The Neumann gap of a polyomino of 23 squares

· · · A B ·
· · C D E F
G H I J K ·
L M N O P ·
Q R S T U ·
· · · V W ·

With ∂ψ/∂n = 0 on the boundary of these 23 unit squares, the continuum −∇² has λ₁ = 0. Bound λ₂. Refine the bounds with high-order elements.

Bounds are rounded outwards (lower ones down, upper ones up). Widths come from the printed bounds.

Let m be the mean of ψ on a square. Over adjacent pairs, Σ(m − m′)² ≤ ∫|∇ψ|², and the variance within the squares is at most ∫|∇ψ|²/π². Adding the variances between and within them gives 1/λ₂ ≤ 1/a + 1/π², where a is the gap of the squares' graph Laplacian.

Dropping BE, CI, EK, GL, HM, IN, KP, QR, RS, ST, TU and VW leaves a tree. Join every pair of squares by its path. By Cauchy–Schwarz, 23/a is at most the largest total length of the paths through one link.

link | smaller side | sizes | each side's summed distances to it | total length
JO | ABCDEFGHIJK | 11, 12 | 20, 24 | 11×12 + 12×20 + 11×24 = 636
NO | LMNQRS | 6, 17 | 9, 40 | 6×17 + 17×9 + 6×40 = 495
DJ | ABCDEF | 6, 17 | 7, 43 | 6×17 + 17×7 + 6×43 = 479
MN | LMQR | 4, 19 | 4, 58 | 4×19 + 19×4 + 4×58 = 384
IJ | GHI | 3, 20 | 3, 50 | 3×20 + 20×3 + 3×50 = 270
OP | PUW | 3, 20 | 3, 49 | 3×20 + 20×3 + 3×49 = 267
LM | LQ | 2, 21 | 1, 78 | 2×21 + 21×1 + 2×78 = 219
HI | GH | 2, 21 | 1, 70 | 2×21 + 21×1 + 2×70 = 203
PU | UW | 2, 21 | 1, 69 | 2×21 + 21×1 + 2×69 = 201
AD | AB | 2, 21 | 1, 64 | 2×21 + 21×1 + 2×64 = 191
DE | EF | 2, 21 | 1, 64 | 2×21 + 21×1 + 2×64 = 191
OT | TV | 2, 21 | 1, 52 | 2×21 + 21×1 + 2×52 = 167
LQ | Q | 1, 22 | 0, 99 | 22 + 99 = 121
GH | G | 1, 22 | 0, 91 | 22 + 91 = 113
UW | W | 1, 22 | 0, 90 | 22 + 90 = 112
AB | B | 1, 22 | 0, 85 | 22 + 85 = 107
EF | F | 1, 22 | 0, 85 | 22 + 85 = 107
MR | R | 1, 22 | 0, 80 | 22 + 80 = 102
TV | V | 1, 22 | 0, 73 | 22 + 73 = 95
CD | C | 1, 22 | 0, 66 | 22 + 66 = 88
NS | S | 1, 22 | 0, 65 | 22 + 65 = 87
JK | K | 1, 22 | 0, 55 | 22 + 55 = 77

So a ≥ 23/636 and λ₂ ≥ 0.0360. The full Laplacian has the diagonal (2, 2, 2, 4, 4, 1, 2, 3, 4, 4, 3, 3, 4, 4, 4, 3, 2, 3, 3, 4, 3, 2, 2). With 0.239 taken off it, the pivots are 1.76, 1.19, 1.76, 2.36, 2.00, 0.260, 1.76, 2.19, 2.42, 1.74, −1.73, 2.05, 2.53, 3.35, 4.05, 3.09, 1.08, 0.759, 0.413, 1.27, 2.07, 0.962, 0.061. Only K's is negative, so a > 0.239 and λ₂ ≥ 0.233. From above, try a bilinear ψ with these corner values:

  ·   ·   ·  20  21  22   ·
  ·   ·   8  14  19  21  22
−15 −12   0   7  13  18  23
−16 −13  −7   0   5   7   ·
−17 −15 −11  −6  −2  −1   ·
−18 −16 −12  −8  −6  −5   ·
  ·   ·   ·  −7  −7  −7   ·

Summed from A to W, ∫|∇ψ|² = (166 + 28 + 592 + 436 + 204 + 76 + 60 + 618 + 588 + 520 + 624 + 52 + 208 + 370 + 376 + 352 + 30 + 102 + 136 + 112 + 102 + 10 + 16)/6 = 963, ∫ψ² = (12400 + 15514 + 2188 + 6538 + 11442 + 15910 + 7086 + 2604 + 294 + 1666 + 4470 + 8398 + 4864 + 1480 + 208 + 358 + 9816 + 6612 + 3148 + 1144 + 492 + 1768 + 1414)/36 = 19969/6 and ∫ψ = 3/4. Without its mean, ψ gives λ₂ ≤ 0.290. On triangles of diameter h, Crouzeix–Raviart elements with Liu's correction, and conforming linear ones, give these lower and upper bounds:

h | edges | lower | upper | width/upper | time
1 | 150 | 0.251 | 0.289 | 13% | 10 ms
1/2 | 576 | 0.261 | 0.276 | 5.4% | 20 ms
1/4 | 2256 | 0.2653 | 0.2705 | 1.9% | 40 ms
1/8 | 8928 | 0.2668 | 0.2689 | 0.78% | 0.4 s (also bounding λ₃ to λ₆)

The finest mesh also proves λ₃ ≥ ρ = 0.37. For a normalized trial state u of energy Λ < ρ and a field σ with div σ = −Λu and σ·n = 0 on the walls, let η² = ∫|σ − ∇u|². Lehmann–Goerisch gives 1/λ₂ ≤ 1/Λ + ρη²/(Λ²(ρ − Λ)).

degree | triangles | η² | lower | upper Λ | width/upper | time
2 | 92 | 0.0036 | 0.257 | 0.2703 | 4.9% | 20 ms
3 | 212, graded | 4.9×10⁻⁵ | 0.26764 | 0.267826 | 0.069% | 40 ms
4 | 332, graded | 1.4×10⁻⁶ | 0.2677857 | 0.2677908 | 0.0019% | 80 ms